Bounds on the magnetization curve of the spin-1/2 Heisenberg antiferromagnet on an eight-coordinated trigonal net, J = (1, 2/3)

Spins 1/2 sit on an infinite eight-coordinated trigonal net. Its 3D cell has three sites (A1 to A3), and A2(0,−1,1) is A2 shifted by (0,−1,1) cells. Each cell's twelve bonds form two symmetry classes:
class 1, J₁ = 1: A1–A2, A1–A2(0,−1,1), A1–A3, A1–A3(1,−1,0), A2–A3, A2–A3(1,0,−1) (making sheets)
class 2, J₂ = 2/3: A1–A1(1,0,0), A1–A1(0,0,1), A2–A2(1,0,0), A2–A2(0,1,0), A3–A3(0,1,0), A3–A3(0,0,1) (making sheets)
H = Σ J Sᵢ·Sⱼ − h Σ Sᶻᵢ counts each bond once, with ħ = 1. Bound the ground-state energy per site e at every h ≥ 0, and the field h* at which all spins become polarized.

Decimal bounds and ranges are rounded outwards (lower ends down, upper ends up). Gaps and the trial energy's size come from the rounded bounds.

Let c₁, c₂ be the mean of ⟨S·S⟩ over each class, and m that of ⟨Sᶻ⟩. Then e = 2c₁ + (4/3)c₂ − hm. A piece with total spin T has Tᶻ ≤ T, so any rising line under its levels, plotted against T, is an operator inequality in Tᶻ. Averaged over the piece's symmetry copies, it holds for these means in any state. S₁, S₂, … are a piece's spins as listed, and a sum of spins shares its letter with its quantum number.

The bond A1–A2 has levels −3/4, 1/4 at T = 0, 1, so c₁ ≥ max[−3/4, 2m − 3/4].
The bond A1–A1(1,0,0) likewise gives c₂ ≥ max[−3/4, 2m − 3/4].
(a) On the triangle {A1, A2, A3}, T = S₁+S₂+S₃ gives S₁·S₂ + S₁·S₃ + S₂·S₃ = (1/2)T(T+1) − 9/8. Its lowest level for each T is −3/4, 3/4 at T = 1/2, 3/2, and Tᶻ averages to 3m. So
  3c₁ ≥ max[−3/4, (9/2)m − 3/2].
(b) On the square {A1, A1(1,0,1), A1(1,0,0), A1(0,0,1)} (opposite corners first), K = S₁+S₂, L = S₃+S₄ and T = K+L give K·L = (1/2)T(T+1) − (1/2)L(L+1) − (1/2)K(K+1). Its lowest level for each T is −2, −1, 1 at T = 0, 1, 2, and Tᶻ averages to 4m. So
  4c₂ ≥ max[−2, 4m − 2, 8m − 3].

Minimizing e under these, with c₁ ≤ 1/4, c₂ ≤ 1/4 and |m| ≤ 1/2, gives a broken line:
h | optimal c₁, c₂ | optimal m | e ≥
0 to 4/3 | −1/4, −1/2 | 0 | −7/6
4/3 to 13/3 | −1/4, −1/3 | 1/6 | −17/18 − (1/6)h
13/3 to 17/3 | −1/8, −1/4 | 1/4 | −7/12 − (1/4)h
above 17/3 | 1/4, 1/4 | 1/2 | 5/6 − (1/2)h
As e is concave in h, and its slope is at least −1/2, only the corners need proof, each by a positive combination of the inequalities:
  h = 0: e = 2c₁ + (4/3)c₂ ≥ −1/2 − 2/3 = −7/6
  h = 4/3: e = 2c₁ + (4/3)(c₂ − m) ≥ −1/2 − 2/3 = −7/6
  h = 13/3: e = (2c₁ − 3m) + (4/3)(c₂ − m) ≥ −1 − 2/3 = −5/3
  h = 17/3: e = (4/3)(c₂ − 2m) + (2c₁ − 3m) ≥ −1 − 1 = −2

Trial states give upper bounds. In the cone state the spins have azimuth 0° at A1, 120° at A2, 240° at A3, advancing by 180°, 180° and 180° per cell along the axes, and one polar angle θ. So e ≤ −(7/12) sin²θ + (5/6) cos²θ − (1/2)h cos θ, which is least at cos θ = (3/17)h, up to 1.
State 1 has all spins up: c₁ = 1/4, c₂ = 1/4 and m = 1/2, so e ≤ 5/6 − (1/2)h.

The pieces are added one at a time below. Gaps are relative to 0.583, the size of the trial energy at h = 0. The last column is what the inequalities allow once e is at most the trial energy, before that is rounded.
h | e ≥ from bonds | with (a) | with (b) | e ≤ | gap | m over its saturated value
0 | −2.500 | −1.500 | −1.167 | −0.583 (cone) | 100% | ≤ 0.50
1 | −2.500 | −1.500 | −1.167 | −0.627 (cone) | 93% | ≤ 0.59
2 | −2.500 | −1.500 | −1.278 | −0.759 (cone) | 89% | ≤ 0.68
3 | −2.500 | −1.556 | −1.445 | −0.980 (cone) | 80% | ≤ 0.77
4 | −2.500 | −1.723 | −1.612 | −1.289 (cone) | 55% | 0.09 to 0.86
5 | −2.500 | −1.889 | −1.834 | −1.686 (cone) | 25% | 0.28 to 0.95

Above h = 17/3 the lower bound equals the polarized state's energy, so h* ≤ 17/3 < 5.667. The cone is lower than that state up to h = 17/3. So h* = 17/3 exactly.